Counting the bound states of a sech-type well in four-dimensional hyperbolic space

(a) A particle in four-dimensional hyperbolic space of curvature −1 has H = −∇² + V with V = −8 sech²r + sech⁴r (ħ²/2m = 1), where r is the distance from a fixed point. How many levels E₀ < E₁ < … lie below the continuum among radial states? Also enclose the highest of them.
(b) As in (a), with V = −8 sech²r + 6 sech⁴r.

Bounds are rounded outwards (lower ones down, upper ones up). Gaps and percentages come from the rounded numbers as printed.

(a) All levels below are those among radial states. Here ∇²ψ = ψ″ + 3ψ′ coth r, with weight sinh³r. Put y = sech²r ∈ (0, 1], so that y′ = −2y tanh r, tanh²r = 1 − y and V = y² − 8y. The continuum starts at 9/4, which is also the min–max value of any level that doesn't exist.

The Pöschl–Teller potential V₀ = −12y has levels eₙ = 9/4 − (3/2 − 2n)² for n < 3/4, and a continuum from 9/4. Since
  V − V₀ = 4y + y² ≥ 0
min–max gives E₁ ≥ 9/4. So there is at most one level among radial states.

The state ψ = (sech r)^a has ⟨yⁿ⁺¹⟩/⟨yⁿ⟩ = (2a + 2n − 3)/(2a + 2n + 1), and kinetic energy 4a²/(2a + 1). So ⟨H⟩ = 4a²/(2a + 1) − 8(2a − 3)/(2a + 1) + (2a − 1)(2a − 3)/((2a + 1)(2a + 3)), which has a minimum near a = 2.26, and a = 7/3 gives E₀ ≤ 196/51 − 40/17 + 55/391 = 1913/1173 < 1.631. That is below 9/4, so the count among radial states is exactly one.

For real W(r), integrating ‖ψ′ + Wψ‖² by parts gives H = A†A + U, with A = d/dr + W and U = V + div W − W², where div W = W′ + 3W coth r. As A†A ≥ 0, E₀ ≥ inf U, and a number lies under U if the difference can be written with no negative term. With W = a tanh r, U = 3a − a² + (a² + a − 8)y + y², and inf U is largest near a = 2.27. For W = (9/4) tanh r,
  div W = 27/4 + 9y/4 and W² = 81/16 − 81y/16
  U = 27/16 − 11y/16 + y²
  U − 25/16 = 1/8 − 11y/16 + y² = (y − 11/32)² + 7/1024 ≥ 0
so E₀ ≥ 25/16 > 1.562.

So 1.562 ≤ E₀ ≤ 1.631, a gap of 11% of its binding energy (0.623). Numerically (uncertified) E₀ ≈ 1.6267. On the same scale the lower bound misses it by 10%, and the upper by 0.69%.

(b) Put y = sech²r ∈ (0, 1], so that y′ = −2y tanh r, tanh²r = 1 − y and V = 6y² − 8y.

The Pöschl–Teller potential V₀ = −12y has levels eₙ = 9/4 − (3/2 − 2n)² for n < 3/4, and a continuum from 9/4. Since
  V − V₀ = 4y + 6y² ≥ 0
min–max gives E₁ ≥ 9/4. So there is at most one level among radial states.

Take ψ = (1 − y/3)φ with φ = (sech r)^(19/10), so that ψ′/φ = (13y/10 − 19/10) tanh r. Averaging over the normalized φ², ⟨yⁿ⁺¹⟩/⟨yⁿ⟩ = (5n + 2)/(5n + 12), so ⟨y⟩ = 1/6, ⟨y²⟩ = 7/102, ⟨y³⟩ = 7/187 and ⟨y⁴⟩ = 7/297. Then
  norm = ⟨1 − 2y/3 + y²/9⟩ = 1 − 1/9 + 7/918 = 823/918
  kinetic = ⟨361/100 − 171y/20 + 663y²/100 − 169y³/100⟩ = 361/100 − 57/40 + 91/200 − 1183/18700 = 9637/3740
  potential = ⟨−8y + 34y²/3 − 44y³/9 + 2y⁴/3⟩ = −4/3 + 7/9 − 28/153 + 14/891 = −10949/15147
and E₀ ≤ (9637/3740 − 10949/15147)/(823/918) < 2.0679. That is below 9/4, so the count among radial states is exactly one.

With W = a tanh r, U = 3a − a² + (a² + a − 8)y + 6y², and inf U is largest near a = 1.95. For W = 2 tanh r,
  div W = 6 + 2y and W² = 4 − 4y
  U = 2 − 2y + 6y²
  U − 11/6 = 1/6 − 2y + 6y² = 6(y − 1/6)² ≥ 0
so E₀ ≥ 11/6 > 1.8333.

So 1.8333 ≤ E₀ ≤ 2.0679, a gap of 129% of its binding energy (0.182). Numerically (uncertified) E₀ ≈ 2.06755. On the same scale the lower bound misses it by 129%, and the upper by 0.19%.